Gap between bands 1 and 2 in the continuum model of graphene twisted by 1.25°, with a 100 meV bias

Write wave vectors in the basis of two unit moiré reciprocal vectors, the second 60° anticlockwise of the first, so that G has integer entries and K = (1/3, 1/3). In one valley and in meV, layer 1 has 375 σ·p + 50 with p = k + G + K, and layer 2 has 375 σ·p − 50 with p = k + G − K. Tunnelling from 2 to 1 is T = Σ (40 + 100 σ·n) exp(iq·r), over q = (−1/3, −1/3), (2/3, −1/3), (−1/3, 2/3), where n is q's direction turned anticlockwise by 90°. Number the bands in order as …, −1, 1, …, continuing from the bare cones. Bound Δ = min E₂(k) − max E₁(k).

Bounds, including those on ‖W‖ and |k| below, are rounded outwards (lower ones down, upper ones up). Percentages and bounds on Δ come from the printed numbers.

T is 40 times one sum of three phases on its diagonal, and 100 times two others off it, and the three sums' squared sizes add up to 9. So W, which is all of H but the kinetic term, has ‖W‖ ≤ 3√(40² + 100²) + 50 ≤ 374.

H has no lowest level, so a truncated matrix A gives no bound by itself. In the window |E| < 220, and for |k| ≤ 0.578, an omitted wave keeps a margin d = 375(|G ± K| − 0.578) − 374 − 220. If every d is positive, the omitted block of H − E has an inverse between ±1/d, even while W is being switched on. So by the Schur complement, with N states kept, bands 1 and 2 lie between levels N/2 + 1 and N/2 + 2 of A − R and the same levels of A + R, where R = Σ W|p⟩⟨p|W/d over the omitted states. A bound counts only if it falls inside the window. Where a coarse search puts the edges:

states | least d | E₁ at Γ, in A | certified | E₂ at (1/12, −1/12), in A | certified
24 | 375(√(7/3) − 0.578) − 594 ≈ −238 | 32.44 | no bound | 99.53 | no bound
48 | 375(√(13/3) − 0.578) − 594 ≈ −30 | 32.24 | no bound | 98.97 | no bound
108 | 375(√(25/3) − 0.578) − 594 ≈ 272 | 32.264 | [32.263, 32.265] | 98.979 | [98.979, 98.980]

In A, E₁ is too low with 48 states and too high with 24 states, and E₂ is too low with 48 states and too high with 24 states. Threefold rotations leave 1/3 of the zone, a polygon with corners Γ = (0, 0), M′ = (1/2, −1/2), M = (0, 1/2), K′ = (2/3, −1/3) and K = (1/3, 1/3).

k | bare cones | E₁ | E₂
Γ | 217, 217 | [32.2, 32.3] | [104.4, 104.5]
M′ | 108, 108 | [11.8, 11.9] | [144.9, 145.0]
K | 0, 217 | [−7.6, −7.5] | [187.1, 187.3]
K′ | 0, 217 | [7.5, 7.6] | [140.8, 140.9]

A is affine in k. On a triangle, the top Ritz value of A + R in the centre's states up to band 1 is convex, and so greatest at a corner. Six triangles give E₁ ≤ 60.9:

corners | top Ritz value there
Γ, M, (1/6, 1/6) | 55.8, 29.6, 16.6
Γ, (1/3, −1/6), K | 60.9, 32.5, 25.9
Γ, M′, (1/3, −1/6) | 52.4, 28.9, 26.6
(1/6, 1/6), M, K | 18.2, 21.8, −0.6
(1/3, −1/6), M′, K′ | 27.3, 24.5, 16.5
(1/3, −1/6), K′, K | 30.0, 31.7, 29.9

For E₂, add to A − R a large multiple of the projector on the centre's states up to band 1. By its rank, the least eigenvalue is still at most the level that bounds E₂. That is concave, and so least at a corner. Six triangles give E₂ ≥ 67.4:

corners | least eigenvalue there
Γ, M, (1/6, 1/6) | 68.5, 122.3, 122.7
Γ, (1/3, −1/6), K | 67.4, 95.1, 154.9
Γ, M′, (1/3, −1/6) | 70.9, 120.4, 104.7
(1/6, 1/6), M, K | 119.8, 134.4, 183.3
(1/3, −1/6), M′, K′ | 102.8, 130.6, 135.2
(1/3, −1/6), K′, K | 102.6, 118.8, 147.8

Conversely, E₁ ≥ 32.263 at Γ and E₂ ≤ 97.964 at (9/64, −7/64), found by the bisection below, so Δ ≤ 65.701. The slack is the distance to that, as a share of its size. Now bisect the worst cell repeatedly, each half keeping its parent's bound if that is better.

triangles | max E₁ ≤ | min E₂ ≥ | Δ ≥ | slack | time
6 + 6 | 60.9 | 67.4 | 6.5 | 90% | 0.2 s
24 + 24 | 33.7 | 96.0 | 62.3 | 5.2% | 1.2 s
100 + 100 | 32.265 | 97.947 | 65.682 | 0.029% | 5.0 s

So 65.682 ≤ Δ ≤ 65.701 meV. Discarding the cells whose bounds rule them out puts the maximum within 0.0091 of Γ and the minimum within 0.033 of (9/64, −7/64), up to symmetry, so the gap is indirect.